A particle in a hexomino

A · ·
B C ·
D E F

A to F are unit squares. Bound the lowest eigenvalue λ of the continuum −∇² in the lettered region, with ψ = 0 on its walls. Then bound the probabilities of some well-occupied squares.

Bounds, including those on probabilities, are rounded outwards (lower ones down, upper ones up). Gaps and the probabilities' ranges come from the printed bounds.

Enlarging the region lowers λ, so the enclosing 3×3 box gives λ ≥ π²(1/9 + 1/9) ≥ 2.193. Rounding it into a disc of the same area 6 also lowers it (Faber–Krahn), so λ ≥ 2.4048²π/6 ≥ 3.028. Along a wall-to-wall chord of length ℓ, the kinetic energy is at least π²/ℓ² per unit probability. Summed over the axis-parallel chords through a point, 1/ℓ² is 1/9 + 1/9 = 2/9 in D; 1/9 + 1/4 = 13/36 in B and E; 1/4 + 1/4 = 1/2 in C; 1/9 + 1 = 10/9 in A and F. So λ ≥ 2π²/9 ≥ 2.193.

The inscribed 2×2 rectangle BCDE gives λ ≤ π²/2 ≤ 4.935. A better trial state mixes the normalized ground states of three rectangles, each extended by zero: u₁ on BCDE (2×2, level 4.935), u₂ on ABD (1×3, level 10.97) and u₃ on DEF (3×1, level 10.97). Where they overlap, (∫uᵢuⱼ, ∫∇uᵢ·∇uⱼ) is (0.486, 1.74) for u₁u₂ and u₁u₃; (0.128, 0.282) for u₂u₃. These are rounded to the safe side, and ψ = 10u₁ + u₂ + u₃ has ∫ψ² ≥ 121.696 and ∫|∇ψ|² ≤ 585.604, so λ ≤ 4.813.

Hersch's method gives each shared edge its own number p, and adds p∫ψ² over that edge to the energy on one side and −p∫ψ² on the other, which changes nothing in total. Each square then separates into intervals with these Robin coefficients at their ends (∞ at walls), and λ is at least the lowest square's level. The table gives each interval's two coefficients and its ground state, with rounded constants and coordinates measured within the square, and adds up the exact levels, each rounded down.

square | x ends: ground state | y ends: ground state | level ≥
A | (∞, ∞): sin(πx) | (−2.4, ∞): sinh(2.36(1−y)) | 9.86 − 5.56 = 4.30
B | (∞, 0.16): sin(1.67x) | (0.16, 2.4): sin(1.23(1−y) + 0.47) | 2.77 + 1.50 = 4.27
C | (−0.16, ∞): sin(1.46(1−x)) | (−0.16, ∞): sin(1.46(1−y)) | 2.13 + 2.13 = 4.26
D | (∞, −0.16): sin(1.46x) | (∞, −0.16): sin(1.46y) | 2.13 + 2.13 = 4.26
E | (0.16, 2.4): sin(1.23(1−x) + 0.47) | (∞, 0.16): sin(1.67y) | 1.50 + 2.77 = 4.27
F | (−2.4, ∞): sinh(2.36(1−x)) | (∞, ∞): sin(πy) | −5.56 + 9.86 = 4.30

Hence λ ≥ 4.26, set by C and D. Subdividing tightens this. Each row below uses the optimal p on its grid for the lower bound, and Rayleigh–Ritz with piecewise biquadratic functions for the upper one. Graded parts grow as 1:3:5:… from both ends.

parts per side | numbers p | functions | lower | upper | gap/upper | time
1 | 6 | 13 | 4.28 | 4.59 | 6.8% | 8 ms
2 equal | 36 | 73 | 4.37 | 4.53 | 3.5% | 10 ms
4 equal | 168 | 337 | 4.440 | 4.513 | 1.6% | 20 ms
8 equal | 720 | 1441 | 4.475 | 4.508 | 0.73% | 70 ms
8 graded | 720 | 1441 | 4.489 | 4.505 | 0.36% | 70 ms
16 graded | 2976 | 5953 | 4.4997 | 4.5043 | 0.10% | 0.4 s

The certificate's 4.26 closes 83% of the gap between Faber–Krahn's 3.028 and the upper bound 4.5043.

Add a potential ±v where the ground state has probability P. As a trial state it gives λ(±v) ≤ λ ± vP, so with λ ≤ 4.5043, Hersch's lower bounds on λ(+v) and λ(−v) confine P.

place | v | λ(+v) ≥ | λ(−v) ≥ | proved range of P | best trial state
B | 0.5 | 4.6251 | 4.3581 | 24.1% to 29.3% | 26.7%
C | 0.5 | 4.6136 | 4.3729 | 21.8% to 26.3% | 24.0%
D | 0.5 | 4.5980 | 4.3885 | 18.7% to 23.2% | 21.0%